Bottom of the lowest band, from local energies, in a one-dimensional lattice with a centre of inversion

A particle in the infinite continuum has H = −∇² + V, where

V = −1.5 C₁ − 0.4 C₂ − 0.6 C₃
C₁ = cos x
C₂ = cos 4x
C₃ = cos 6x

Here x is the position times the lattice's wave number b, and energies are in units of ħ²b²/2m. Bound the least energy E₀, which is measured from V's mean.

Bounds are rounded outwards (lower ones down, upper ones up). Percentages come from the printed numbers.

Term by term, V ≥ v = −(1.5×1 + 0.4×1 + 0.6×1) = −2.5. To improve on E₀ ≥ −2.5, write H = (∇ + ∇S)†·(∇ + ∇S) + ε, with S real and periodic. Here ε = V + ∇²S − |∇S|² is the local energy of exp(−S). The first term is nonnegative and annihilates exp(−S), so min ε ≤ E₀ ≤ max ε (Barta).

Build S from C₁, C₂ and C₃. Each symmetrized wave C below has −∇²C = tC, so its coefficient in ∇Cᵢ·∇Cⱼ is that in CᵢCⱼ times (tᵢ + tⱼ − t)/2.

wave | t | size at most
C₁ | 1 | 1
C₂ | 16 | 1
C₃ | 36 | 1
C₄ = cos 2x | 4 | 1
C₅ = cos 3x | 9 | 1
C₆ = cos 5x | 25 | 1
C₇ = cos 7x | 49 | 1
C₈ = cos 8x | 64 | 1
C₉ = cos 10x | 100 | 1
C₁₀ = cos 12x | 144 | 1

C₁² = 1/2 + (1/2) C₄, so |∇C₁|² = 1/2 − (1/2) C₄
C₁C₂ = (1/2) C₅ + (1/2) C₆, so ∇C₁·∇C₂ = 2 C₅ − 2 C₆
C₁C₃ = (1/2) C₆ + (1/2) C₇, so ∇C₁·∇C₃ = 3 C₆ − 3 C₇
C₂² = 1/2 + (1/2) C₈, so |∇C₂|² = 8 − 8 C₈
C₂C₃ = (1/2) C₄ + (1/2) C₉, so ∇C₂·∇C₃ = 12 C₄ − 12 C₉
C₃² = 1/2 + (1/2) C₁₀, so |∇C₃|² = 18 − 18 C₁₀

For S = s₁C₁ + s₂C₂ + s₃C₃, ε has mean −0.5 s₁² − 8 s₂² − 18 s₃², and its terms include C₁ times −1.5 − s₁, C₂ times −0.4 − 16 s₂ and C₃ times −0.6 − 36 s₃.

The coefficients −1.5, −0.025 and −1/60 would make ∇²S cancel V. Tuned for a term-by-term estimate, S = −0.4 C₁ − 0.025 C₂ − 0.017 C₃ gives
ε = −0.090202 − 1.1 C₁ + 0.012 C₃ + 0.0698 C₄ − 0.04 C₅ − 0.0008 C₆ + 0.0408 C₇ + 0.005 C₈ + 0.0102 C₉ + 0.005202 C₁₀.
The waves add up to at most 1.2839 in size, so E₀ ≥ −1.375.

Tuned for the true minimum, S = −0.82 C₁ − 0.027 C₂ − 0.015 C₃ gives
ε = −0.346082 − 0.68 C₁ + 0.032 C₂ − 0.06 C₃ + 0.32648 C₄ − 0.08856 C₅ + 0.01476 C₆ + 0.0738 C₇ + 0.005832 C₈ + 0.00972 C₉ + 0.00405 C₁₀.
Subdivision proves −0.822 ≤ ε ≤ 0.68 everywhere.

Since min ε is concave in S, it can be maximized numerically, and then proved by subdivision. The listed waves join S in order of their terms' sizes in the last ε above. The shortfall is measured from the upper end of −0.725695 ≤ E₀ ≤ −0.725694, which Ritz's method and a Schur complement give in 54 fully symmetric functions (the ground state is positive, so it has that symmetry).

waves in S | rounded coefficients of C₁, C₂, C₃ | E₀ ≥ | relative shortfall | time
C₁, C₂ and C₃ | −0.81, −0.027, −0.015 | −0.816 | 12% | 8 ms
+ C₄, C₅ | −0.99, −0.028, −0.014 | −0.780 | 7.5% | 13 ms
+ C₆, C₇, C₉ | −1.1, −0.01, −0.01 | −0.7298 | 0.57% | 34 ms
+ C₈, C₁₀ | −1.1, −0.01, −0.02 | −0.7274 | 0.24% | 38 ms

Second-order perturbation theory gives −1.5²×(1/2)/1 − 0.4²×(1/2)/16 − 0.6²×(1/2)/36 ≈ −1.135, which is provably too low, by about 56% of |E₀|.

Scale V by λ, and compare the first row's bound and relative shortfall with those of the Schur complement on the 7 functions of least t, which lowers λV among the rest to a floor proved afresh for each λ. Barta's bounds use the unrounded coefficients.

λ | E₀ at most | floor of λV | rounded coefficients in S | Barta | Schur
0.25 | −0.067145137 | −0.625 | −0.32, −0.007, −0.004 | −0.1000 (49%) | −0.067145229 (0.00014%)
1 | −0.725694 | −2.5 | −0.81, −0.027, −0.015 | −0.816 (12%) | −0.725727 (0.0045%)
4 | −4.7838 | −10 | −1.9, −0.12, −0.03 | −5.03 (5.1%) | −4.7881 (0.090%)
16 | −26.79 | −40 | −2.0, −0.78, 0.04 | −27.10 (1.2%) | −27.24 (1.7%)

Barta's bound is the higher only at λ = 16.